Ten quantum particles joined as a tree with six leaves: bounds from springs

Ten distinguishable particles of mass 1 move in the two-dimensional continuum at zero total momentum. They are bonded along 1–2, 1–3, 1–6, 2–7, 2–10, 3–4, 3–5, 7–8, 7–9, and H = Σpᵢ²/2mᵢ + Σ_bonds v(r), with ħ = 1. Bound the ground-state energy E for v = ln r and v = r⁶.

Bounds are rounded outwards (lower ones down, upper ones up), and the constants in their formulas in the safe direction. Percentages come from the printed numbers.

If the kinetic energy is at least Σap², with each p conjugate to its bond, then E is at least the sum of the lowest levels e(a) of ap² + v. The naive split divides each particle's 1/2m equally among its bonds. Any springs kr²/2 on the bonds give a split that wastes nothing: if their ground state has ⟨r²⟩ = D on a bond, then a = kD²/2 and p = Σₗ⟨rₗ·r⟩pₗ/⟨r²⟩ (optimized Hall–Post). In the tables D, a and e are rounded down in turn, and sums count each bond of a row. For k = 1 the normal modes' z = ω² solve (z − 1)²(z³ − 7z² + 13z − 5)(z⁴ − 9z³ + 23z² − 15z + 2) = 0, and are 0.179, 0.519, 0.714, 1, 1, 2.31, 3.16, 4.17, 4.95, so Σω = ΣD ≈ 11.55.
bonds | naive a | D | a
1–2 | 1/6 + 1/6 = 1/3 | 1.19350 | 0.71222
1–3, 2–7 | 1/6 + 1/6 = 1/3 | 1.20525 | 0.72631
1–6, 2–10 | 1/6 + 1/2 = 2/3 | 1.32196 | 0.87378
3–4, 3–5, 7–8, 7–9 | 1/6 + 1/2 = 2/3 | 1.32618 | 0.87937

For v = ln r, scaling gives e(a) ≥ 0.526508 + (ln a)/2. The best springs obey k ∝ 1/D, solved by iteration (0.1 s) and rounded.
bond | naive e | e at k = 1 | tuned k | D | a | e
1–2 | −0.0228 | 0.3568 | 1 | 1.20335 | 0.72402 | 0.3650
1–3 (×2) | −0.0228 | 0.3666 | 0.98 | 1.22812 | 0.73905 | 0.3753
1–6 (×2) | 0.3237 | 0.4590 | 0.84 | 1.43432 | 0.86405 | 0.4534
3–4 (×4) | 0.3237 | 0.4622 | 0.83 | 1.45088 | 0.87359 | 0.4589
Summing over bonds gives E ≥ 1.8738 (naive), 3.8568 (k = 1) and 3.8580 (tuned k). Parabolas α + 0.69 kr²/2 that touch v lie above it, so envelope theory gives Σα + Σω ≤ −2.2629 + 10.8371 × √0.69, and E ≤ 6.7391. A Gaussian with variances sD has ⟨H⟩ ≤ 2.7093/s + 4.5 ln s + 1.9248, so E ≤ 4.1416 at s = 0.602. Write it as exp(−ρ²/4s). Any function of this hyperradius ρ sees at most −0.60207∇² + 9 ln ρ − 10.827 in 18 dimensions, the operator that reproduces those terms, so E ≤ 4.1004. On a tree, a product of two-body ground states has no cross terms, so E ≤ 9 e(1) ≤ 4.7386, as e(1) ≤ 0.526509.
Thus 3.8580 ≤ E ≤ 4.1004. Relative to ⟨T⟩ = 4.5, the three splits fall short by 49%, 5.4% and 5.4%, and the envelope misses by 59%. Tuning the springs closes under 1% of the gap left at k = 1.

For v = r⁶, scaling gives e(a) ≥ 2.60938 a^(3/4). The best springs obey k ∝ D², solved by iteration (0.1 s) and rounded.
bond | naive e | e at k = 1 | tuned k | D | a | e
1–2 | 1.144 | 2.0230 | 0.89 | 1.25817 | 0.70443 | 2.0063
1–3 (×2) | 1.144 | 2.0529 | 0.9 | 1.26299 | 0.71781 | 2.0349
1–6 (×2) | 1.925 | 2.3582 | 1 | 1.32683 | 0.88023 | 2.3712
3–4 (×4) | 1.925 | 2.3695 | 1 | 1.32877 | 0.88281 | 2.3764
Summing over bonds gives E ≥ 14.982 (naive), 20.3232 (k = 1) and 20.3241 (tuned k). Parabolas α + 3.26 kr²/2 that touch v lie below it, so envelope theory gives Σα + Σω ≥ −6.847 + 11.361 × √3.26, and E ≥ 13.665. A Gaussian with variances sD has ⟨H⟩ ≤ 2.8405/s + 963.72 s³, so E ≤ 21.393 at s = 0.177. Functions of its hyperradius see at most −0.63123∇² + 0.12169 ρ⁶ in 18 dimensions, so E ≤ 21.134. On a tree, a product of two-body ground states has no cross terms, so E ≤ 9 e(1) ≤ 23.485, as e(1) ≤ 2.60939.
Thus 20.3241 ≤ E ≤ 21.134. Relative to the best upper bound, the three splits fall short by 29%, 3.8% and 3.8%, and the envelope misses by 35%. Tuning the springs closes under 1% of the gap left at k = 1.